Stability against breakup of charges (+4, −1, −2, −1) of masses (10, 5, 5, 1) in a plane

Four point charges move in a continuous plane, with H = Σ pᵢ²/2mᵢ + Σᵢ<ⱼ qᵢqⱼ/rᵢⱼ and ħ = 1. Particles 1 to 4 have charges +4, −1, −2, −1 and masses 10, 5, 5, 1. E is the bottom of the spectrum, at zero total momentum. Labels such as 12 name groups of particles. Is there a bound state, and by how much?

All bounds are rounded outwards (lower ones down, upper ones up). Percentages come from the printed numbers and, except the first trial function's, are rounded down.

By the HVZ theorem the continuum starts at the lowest breakup into two fragments. A trial energy proves binding only against lower bounds on those. A fragment with no attraction counts as 0, and a pair with attraction −g/r and ν = 1/mᵢ + 1/mⱼ has −2g²/ν. Triples are bounded below by a verified local energy (Barta) or by their pairs. Upper bounds come from Gaussians or from their own breakups. Rounded outwards:
12: g = 4, ν = 0.3, energy [−106.67, −106.66]
13: g = 8, ν = 0.3, energy [−426.67, −426.66]
14: g = 4, ν = 1.1, energy [−29.10, −29.09]
123: [−466.30, −464.37], at least 8.8% below its pair 13
124: [−124.61, −124.28], at least 16% below its pair 12
134: [−435.76, −434.42], at least 1.8% below its pair 13

The breakups are:
fragments | their charges | energy
123 + 4 | +1, −1 | [−466.30, −464.37]
134 + 2 | +1, −1 | [−435.76, −434.42]
13 + 24 | +2, −2 | [−426.67, −426.66]
124 + 3 | +2, −2 | [−124.61, −124.28]
12 + 34 | +3, −3 | [−106.67, −106.66]
14 + 23 | +3, −3 | [−29.10, −29.09]
234 + 1 | −4, +4 | 0
The lowest is 123 + 4. If the lowest breakup has oppositely charged fragments, their 1/r tail binds them. Here every breakup is of that type. So the system is bound whatever a trial function gives.

A first trial function is exp(−Σ aᵢⱼrᵢⱼ²), with a₁₂ = 85, a₁₃ = 1100, a₁₄ = 1.4 and the rest zero. Its kinetic energy is Σaν ≈ (85 × 0.3 + 1100 × 0.3 + 1.4 × 1.1) ≈ 357. Each ⟨1/r⟩ is √(2π/Ω), where Ω is the pair's resistance in a network of conductances aᵢⱼ: Ω₁₂ = 0.01176, Ω₁₃ = 9.091×10⁻⁴, Ω₁₄ = 0.7143, Ω₂₃ = 0.01267, Ω₂₄ = 0.7261, Ω₃₄ = 0.7152. The potential energy is −4 × 23.11 − 8 × 83.14 − 4 × 2.966 + 2 × 22.27 + 2.942 + 2 × 2.964 ≈ −716. The total, about −359, is 23% short of −466.30.

Sums of such Gaussians, with every aᵢⱼ locally optimized as a random search adds terms, under a growing cap on their widths, give in ball arithmetic the upper bounds U. Margins are relative, and rounded down.
Gaussians | U | margin below −466.30 | below −464.37 (no proof) | seconds
1 | −360 | −22.8% | −22.5% | 0.02
3 | −446 | −4.36% | −3.96% | 0.06
8 | −462 | −0.923% | −0.511% | 0.2
20 | −465.71 | −0.127% | 0.288% | 0.6
60 | −466.45 | 0.0321% | 0.447% | 1.4
200 | −466.55 | 0.0536% | 0.469% | 6.8

U first passes −466.30 with 60 Gaussians. The system is bound, by at least 0.250. A separate splitting of H into triples gives E ≥ −470.1, so the binding energy is at most 5.73.

In the last trial state (⟨1/r⟩ is rounded so as to raise the energy, and ⟨r⟩ is uncertified):
pairs | qᵢqⱼ | ⟨1/r⟩ | ⟨r⟩ | ⟨r⟩ of the pair alone
12 | −4 | 37.031 | 0.0569 | 0.0375
13 | −8 | 105.07 | 0.0192 | 0.0188
14 | −4 | 4.3688 | 0.477 | 0.138
23 | +2 | 30.206 | 0.0601 | –
24 | +1 | 4.0692 | 0.481 | –
34 | +2 | 4.2955 | 0.477 | –